Building the Kantorovich potential of five atoms on 9 sites of a triangular lattice

A finite lattice model has five atoms, at most one per site. Along two unit vectors at 60°, the sites are A (1,0), B (2,0), C (1,1), D (2,1), E (1,2), F (1,3), G (0,4), H (1,4), J (2,4):

  A B
   C D
    E
     F
    G H J

The soft-core pair energy 100/(1 + r⁶/27) is rounded to w = 96, 50, 30, 7, 4, 2, 1, 1, 0 at squared distances r² = 1, 3, 4, 7, 9, 12, 13, 16, 21. The mean occupations are ρ = A 0.9, B 0.9, C 0.9, D 0.6, E 0.5, F 0.4, G 0.3, H 0.3, J 0.2. A plan is a mixture of configurations (lists of occupied sites) with these means, and V is the least mean repulsion of any plan. No quantum state with these occupations has less.

The pair energies are
   B  C  D  E  F  G  H  J
A 96 96 50 30  4  1  1  0
B    96 96 50  7  2  1  1
C       96 96 30  7  4  1
D          96 50  7  7  4
E             96 50 30  7
F                96 96 50
G                   96 30
H                      96

Given any potential u on the sites, call a configuration's repulsion minus its sum of u its net energy. If c is the lowest of the 126 net energies, averaging gives V ≥ c + Σ u_i ρ_i. Start from the Fermi–Amaldi potential, 4/5 of Σ_{j≠i} w_ij ρ_j, rounded: u = A 176, B 207, C 235, D 233, E 224, F 146, G 89, H 89, J 52. The lowest is ADEGJ, with c = 275 − 176 − 233 − 224 − 89 − 52 = −499, so V ≥ −499 + 930.2 = 431.2.

If every lowest configuration has at most k atoms in a set S, but ρ(S) > k, raising u on S by δ gains δ(ρ(S) − k), until a fuller configuration ties. Each step scans many sets for an S with a large gain. It lists the configurations that are lowest, then one that ties with them soonest and its present net energy.
1. S = ABCDEF has ρ = 4.2 but gets 3 from ADEGJ. ABDEH has 4 there, at 457 − 176 − 207 − 233 − 224 − 89 = −472, so δ = 27. Now u = (203, 234, 262, 260, 251, 173, 89, 89, 52), c = −580, V ≥ 463.6.
2. S = ABC has ρ = 2.7 but gets at most 2 from ABDEH, ADEGJ. ABCFJ has 3 there, at 381 − 203 − 234 − 262 − 173 − 52 = −543, so δ = 37. Now u = (240, 271, 299, 260, 251, 173, 89, 89, 52), c = −654, V ≥ 489.5.
3. S = BCDEFG has ρ = 3.6 but gets 3 from ABCFJ, ABDEH. ABCFG has 4 there, at 435 − 240 − 271 − 299 − 173 − 89 = −637, so δ = 17. Now u = (240, 288, 316, 277, 268, 190, 106, 89, 52), c = −705, V ≥ 499.7.
4. S = ABCD has ρ = 3.3 but gets 3 from ABCFG, ABCFJ, ABDEH. ABCDF has 4 there, at 621 − 240 − 288 − 316 − 277 − 190 = −690, so δ = 15. Now u = (255, 303, 331, 292, 268, 190, 106, 89, 52), c = −750, V ≥ 504.2.
5. S = CE has ρ = 1.4 but gets 1 from ABCDF, ABCFG, ABCFJ, ABDEH. ABCEF has 2 there, at 601 − 255 − 303 − 331 − 268 − 190 = −746, so δ = 4. Now u = (255, 303, 335, 292, 272, 190, 106, 89, 52), c = −754, V ≥ 505.8.
6. S = CDEGJ has ρ = 2.5 but gets 2 from ABCDF, ABCEF, ABCEH, ABCFG, ABCFJ, ABDEH. ACDGJ has 4 there, at 292 − 255 − 335 − 292 − 106 − 52 = −748, so δ = 6/2 = 3. Now u = (255, 303, 338, 295, 275, 190, 109, 89, 55), c = −760, V ≥ 507.3.
7. S = ABCDEG has ρ = 4.1 but gets at most 4 from ABCDF, ABCEF, ABCEH, ABCFG, ABCFJ, ABDEH, ACDGJ, BCDGJ. ABDEG has 5 there, at 478 − 255 − 303 − 295 − 275 − 109 = −759, so δ = 1. Now u = (256, 304, 339, 296, 276, 190, 110, 89, 55), c = −764, V ≥ 507.4.

The lowest configurations can now be mixed into ρ, and such a plan attains the bound:
probability | configuration | repulsion | sum of u
0.3 | ABCDF | 96 + 96 + 50 + 4 + 96 + 96 + 7 + 96 + 30 + 50 = 621 | 1385
0.3 | ABCEH | 96 + 96 + 30 + 1 + 96 + 50 + 1 + 96 + 4 + 30 = 500 | 1264
0.1 | ABCEF | 96 + 96 + 30 + 4 + 96 + 50 + 7 + 96 + 30 + 96 = 601 | 1365
0.1 | ABDEG | 96 + 50 + 30 + 1 + 96 + 50 + 2 + 96 + 7 + 50 = 478 | 1242
0.1 | ACDGJ | 96 + 50 + 1 + 0 + 96 + 7 + 1 + 7 + 4 + 30 = 292 | 1056
0.1 | BCDGJ | 96 + 96 + 2 + 1 + 96 + 7 + 1 + 7 + 4 + 30 = 340 | 1104
Hence V = 0.3·621 + 0.3·500 + 0.1·601 + 0.1·478 + 0.1·292 + 0.1·340 = 507.4, which is 74.14 below the mean field, Σ_{i<j} w_ij ρ_i ρ_j = 581.54. Relative to that 74.14, the gap was 103% initially, 24% after step 2, 4.3% after step 4 and 0.13% after step 6.

Other starting points would have given:
trial potential | u, rounded | lowest | V ≥ | gap
zero | 0, 0, 0, 0, 0, 0, 0, 0, 0 | ABEGJ | 267 | 324%
the Hartree potential Σ_{j≠i} w_ij ρ_j | 220, 259, 294, 291, 280, 183, 111, 111, 66 | ABDEH | 459.3 | 65%
the potential of ρ less the one unit of charge nearest the site (its own first) | 210, 250, 284, 252, 232, 125, 44, 44, 14 | ABDEH | 485 | 30%